Delsarte–Yudin bounds for 73 pure states on ℂP⁶ with the Riesz repulsion 1/r⁵

N = 73 pure states of a system with 7 levels act as classical particles. Unit vectors x and y have the distance r = √(1 − |⟨x,y⟩|²). The energy E sums 1/r⁵ over all 2628 pairs, and E₀ is its minimum.

Bounds are rounded outwards (lower ones down, upper ones up). Gaps come from the printed bounds, and shares of the gap are rounded so that they add up.

With t = |⟨x,y⟩|², a pair has f(t) = 1/(1 − t)^(5/2). The zonal polynomials of ℂP⁶ are P₁ = (7t − 1)/6, P₂ = (36t² − 16t + 1)/21, P₃ = (165t³ − 135t² + 27t − 1)/56, P₄ = (715t⁴ − 880t³ + 330t² − 40t + 1)/126, … By the addition theorem, each structure factor S_k = 1 + (2/73) Σ_pairs P_k(t) is a sum of squares. For h = Σ c_k P_k,
E = 2664.5 c₀ − 36.5 h(1) + Σ_pairs (f − h) + 36.5 Σ_(k≥1) c_k S_k,
so E₀ ≥ 2664.5 c₀ − 36.5 h(1) if h ≤ f and c₁, c₂, … ≥ 0.

Where should h touch f? The uniform moments are ⟨t^j⟩ = 1/7, 1/28, 1/84, … If S₁ to S_m vanished, a particle's 72 partners would have Σ t^j = 73⟨t^j⟩ − 1 = 66/7, 45/28, −11/84, … up to j = m. Rule m, the Gauss or Radau quadrature for these sums, puts w partners at each root t of a polynomial. As f's derivatives are nonnegative, its Hermite interpolant there is an h ≤ f. Each has c_k ≥ 0, and proves E₀ ≥ 36.5 Σ w f. The last column is the rule's own 1 + Σ w P_(m+1)(t), which no real configuration can make negative. All entries are calculated from the unrounded t and w.
m | polynomial | t (w) | f(t) | lower bound | S_(m+1)
1 | 84t − 11 | 0.131 (72) | 1.420 | 3732 | −0.64
2 | t(88t − 15) | 0 (16.69), 0.170 (55.31) | 1.000, 1.596 | 3830.3 | 1.2
At m = 3, 288t² + 264t − 41 has a root outside (0, 1). Rule 2 has S₄ = 1.1, S₅ = 0.84, S₆ = 1.1, S₇ = 0.97, S₈ = 1.0, and nothing negative up to k = 14, so by duality those degrees add nothing.

For an explicit h of degree 2, round the nodes to 0, 0.17, 0.17 (doubled where h is tangent). Calculated unrounded and shown to 4 decimals, f's divided differences are
order 0: 1, 1.5933, 1.5933
order 1: 3.4902, 4.7992
order 2: 7.7001
h = 1 + 3.4902t + 7.7001t(t − 0.17)
= 1 + 2.1811t + 7.7001t²
= 1.5866 + 4.8029 P₁ + 4.4917 P₂.
Here f − h = t(t − 0.17)² f⁽³⁾(ξ)/6 ≥ 0, h(1) = 10.881 and E₀ ≥ 3830.

The best of 602 numerical descents has, numerically, 73 inequivalent sites, with t from 8×10⁻⁶ to 0.259. Its verified energy gives 3830.3 ≤ E₀ ≤ 3842.3. Random positions average 4505.1, so the correlation energy (the amount that the upper bound saves) is 662.8. Relative to the correlation energy, the gap is 17% at degree 1 and 1.8% at 2.

Of the remaining gap of 12.0, Σ (f − h) supplies 92.2% (all shares are uncertified, and from unrounded values). Here the trial's pairs are assigned to the relaxed optimum's nearest shell in t:
r | partners, relaxed | partners, trial | share of gap
0.911 | 55.3 | 50.99 | 56.1%
1.000 | 16.7 | 21.01 | 36.1%
The S_k supply 7.8%. Forbidding P_k at degree 2 adds the last column to the relative gap. A 0 means zero within the solvers' tolerance.
k | c_k | relaxed S_k | trial S_k | share of gap | loss
1 | 4.81 | 0 | 0.00010 | 0.2% | 181%
2 | 4.50 | 0 | 0.0056 | 7.6% | 15%

No slack term can exceed the gap, so a ground state has every r ≥ 0.55 (by interval bounds on the last f − h; the trial's least is 0.861) and S₁ ≤ 12.0/(36.5c₁) ≤ 0.069.